A moment bootstrap for the Hubbard model on the diamond-decorated square lattice at n = 1

Spin-½ electrons move on an infinite two-dimensional lattice with sites A, B, C, D and E in each cell. Each cell's bonds, with the far end's cell offset in brackets, are A–B, A–C, A–D, A–E, B–A(1,0), C–A(1,0), D–A(0,1), E–A(0,1). Coordination numbers are 8 for A, and 2 for B, C, D and E.

  H = −Σ_bonds t T_ij + Σ_sites (U/2) q_i²,

with T_ij = Σ_σ (c†_iσ c_jσ + h.c.) and q_i = n_i − 1. Here t = 1 and U = 5. There is n = 1 electron per site, and e is the ground-state energy per site. Which families of operators raise the lower bound on e most?

Bounds on e are rounded outwards (lower ones down, upper ones up). Gaps and percentages come from the rounded bounds.

For any operators O_a, the matrix ⟨O_a† O_b⟩ is positive semidefinite. The expectation values (moments) of a ground state averaged over the symmetries of H, particle–hole included, obey this. So the least energy of all symmetric moments that do, and that have the given density, is a lower bound, which a sum of squares certifies. Sites are named by position, so B10 is site B of cell (1,0). The equations of motion
  [c↑(A11), H] = −[c↑(B01) + c↑(C01) + c↑(D10) + c↑(E10) + c↑(B11) + c↑(C11) + c↑(D11) + c↑(E11)] + 5(n↓(A11) − ½) c↑(A11),
  [c↑(B00), H] = −[c↑(A00) + c↑(A10)] + 5(n↓(B00) − ½) c↑(B00)
suggest which O to try.

Positive density matrices on single bonds, kept throughout, give e ≥ −2.1855. At that optimum the amplitudes g = ⟨c†_i↑ c_j↑⟩ around site A have Σg² = 8 × 0.4657² ≈ 1.735, above Pauli's limit ⟨n↑⟩(1 − ⟨n↑⟩) = 0.500 × 0.500 ≈ 0.250. Operators are taken from windows: those of radius 0 to 2, counted in bonds, around the sites A00 B00 C00 D00 A10 hold 5, 17 and 28 sites. Taking as O every c_i and c†_i in the largest window gives −1.0180. That optimum has Σg² = 8 × 0.1708² ≈ 0.233. The site is empty, spin up, spin down or doubly occupied with probabilities 0.015, 0.485, 0.485 and 0.015, for which Cauchy–Schwarz allows 0.485(√0.015 + √0.015)² ≈ 0.029, so no state has these moments. Adding b_iσ = (2n_i,−σ − 1)c_iσ gives −0.7097. With windows of radius 0, 1 and 2 this bound is −1.0617, −0.7220 and −0.7097.

Upper bounds come from trial states. Uncorrelated sites, filled at random so as to minimize just the on-site terms, have energy 0. A Hartree–Fock state (local spins up to 0.45, a net spin of 0.30 per site) gives e ≤ −0.5348. Separate strips holding 7/8 of the bonds, in matrix-product states of bond dimension 50, give e ≤ −0.4973. A gap is the distance from a lower bound to −0.5348, relative to the energy 0.5348 gained over the uncorrelated sites.

Each round now tries every remaining family and keeps the best. One-site operators fill the window of radius 2, and the others that of radius 1, which has 18 bonds. Here a pair i, j is a bond; a triple i, j, k is any three connected sites; l is two bonds from i; S is the spin. Adjoints and all spin components are included. The 4-site ρ is the density matrix of the sites A00 B00 C00 A10. A ground state also has ⟨[H, O]⟩ = 0, which is tried for number-conserving O of low degree whose equation needs no new moments. Trials above a size limit were skipped. Each entry is the rise of the rounded lower bound, in percent of the distance 0.1749 from −0.7097 to the upper bound, and 0 stands for anything under 0.05.
family | new moments at first | round 1 | round 2 | round 3 | round 4 | round 5 | round 6
{n_i, n_i², S_i, c†_i c_j} | 191 | 0 | 0 | 0 | 0.1 | 0.1 | 1.1
{c_i c_i, c_i c_j} | 70 | 0 | 0 | 0 | 0.5 | 0.2 | 0.2
q_i c_j | 96 | 10.6 | 0.1 | 0.5 | 0.9 | kept | kept
S_i c_j | 120 | 52.8 | kept | kept | kept | kept | kept
c†_i c_j c_j | 96 | 1.2 | 0.1 | 0.6 | kept | kept | kept
S_i S_j | 60 | 0 | 0 | 0 | 0 | 0 | 0.1
q_i q_j c_k | 898 | 0 | not tried | not tried | not tried | not tried | not tried
c†_i c_l | 395 | 0 | 0 | 0 | 0 | 2.0 | kept
q_i c_l | 221 | 3.7 | 0 | 0 | 0.1 | not tried | not tried
4-site ρ | 156 | 25.9 | 5.2 | kept | kept | kept | kept
⟨[H, O]⟩ = 0 | 0 | 0.1 | 0.1 | 0.2 | 0.3 | 1.3 | 1.8
Once q_i c_j is in, the gain from c†_i c_l grows from 0% to 2.0%. Once c†_i c_l is in, the gain from {n_i, n_i², S_i, c†_i c_j} grows from 0.1% to 1.1%. Most of what 4-site ρ offered in round 1 is also supplied by S_i c_j. Most of what q_i c_j offered in round 1 is also supplied by S_i c_j.

In the ladder each row adds to those above it. The last columns are some uncertified means at one optimum. Sums and limits use their unrounded values.
added | moments | largest matrix | seconds for this solve alone | lower bound | gap | q_i² on A | q_i² on B, C, D and E | T_ij | S_i·S_j | Σg² | its Cauchy–Schwarz limit
bonds only | 8 | 4 | <0.1 | −2.1855 | 309% | 0.318 | 0.318 | 1.863 | −0.511 | 1.735 | 0.217
c_i | 15 | 28 | <0.1 | −1.0180 | 90% | 0.030 | 0.030 | 0.683 | −0.727 | 0.233 | 0.029
b_i | 42 | 56 | <0.1 | −0.7097 | 33% | 0.287 | 0.071 | 0.622 | −0.431 | 0.193 | 0.205
S_i c_j | 162 | 92 | 0.1 | −0.6173 | 15% | 0.278 | 0.094 | 0.590 | −0.187 | 0.174 | 0.201
4-site ρ | 308 | 92 | 0.3 | −0.6082 | 14% | 0.286 | 0.096 | 0.590 | −0.171 | 0.174 | 0.204
c†_i c_j c_j | 444 | 128 | 0.5 | −0.6071 | 14% | 0.286 | 0.096 | 0.589 | −0.172 | 0.174 | 0.204
q_i c_j | 620 | 164 | 1 | −0.6056 | 13% | 0.286 | 0.096 | 0.589 | −0.173 | 0.173 | 0.204
c†_i c_l | 998 | 164 | 2 | −0.6021 | 13% | 0.291 | 0.099 | 0.591 | −0.158 | 0.175 | 0.206
⟨[H, O]⟩ = 0 | 998 | 164 | 3 | −0.5990 | 12% | 0.312 | 0.101 | 0.599 | −0.153 | 0.179 | 0.215
A spin with eight neighbours has Σ_j S_i·S_j ≥ −2.5. In the row 'b_i', site A holds a spin with probability 0.712, which allows −1.780, yet the sum is −3.445. The later rows respect this to 0.01 at that site.

From the bound −0.5990 after round 6, leaving out c_i costs 0.0923; b_i costs 0.0449; S_i c_j costs 0.0377; q_i c_j costs 0.0075; c†_i c_l costs 0.0044; c†_i c_j c_j costs 0.0042; 4-site ρ costs 0.0034; ⟨[H, O]⟩ = 0 costs 0.0031.

The gap 0.0642 of the best bound splits among the terms of H by the difference of their uncertified means:
term | coefficient per site | mean in the bound | in the best trial state | part of the gap
q_i² on A | 0.5 | 0.3125 | 0.3331 | 0.010
q_i² on B, C, D and E | 2 | 0.1015 | 0.1000 | −0.003
T_ij | −1.6 | 0.5989 | 0.5634 | 0.057

Result: −0.5990 ≤ e ≤ −0.5348, a gap of 12%.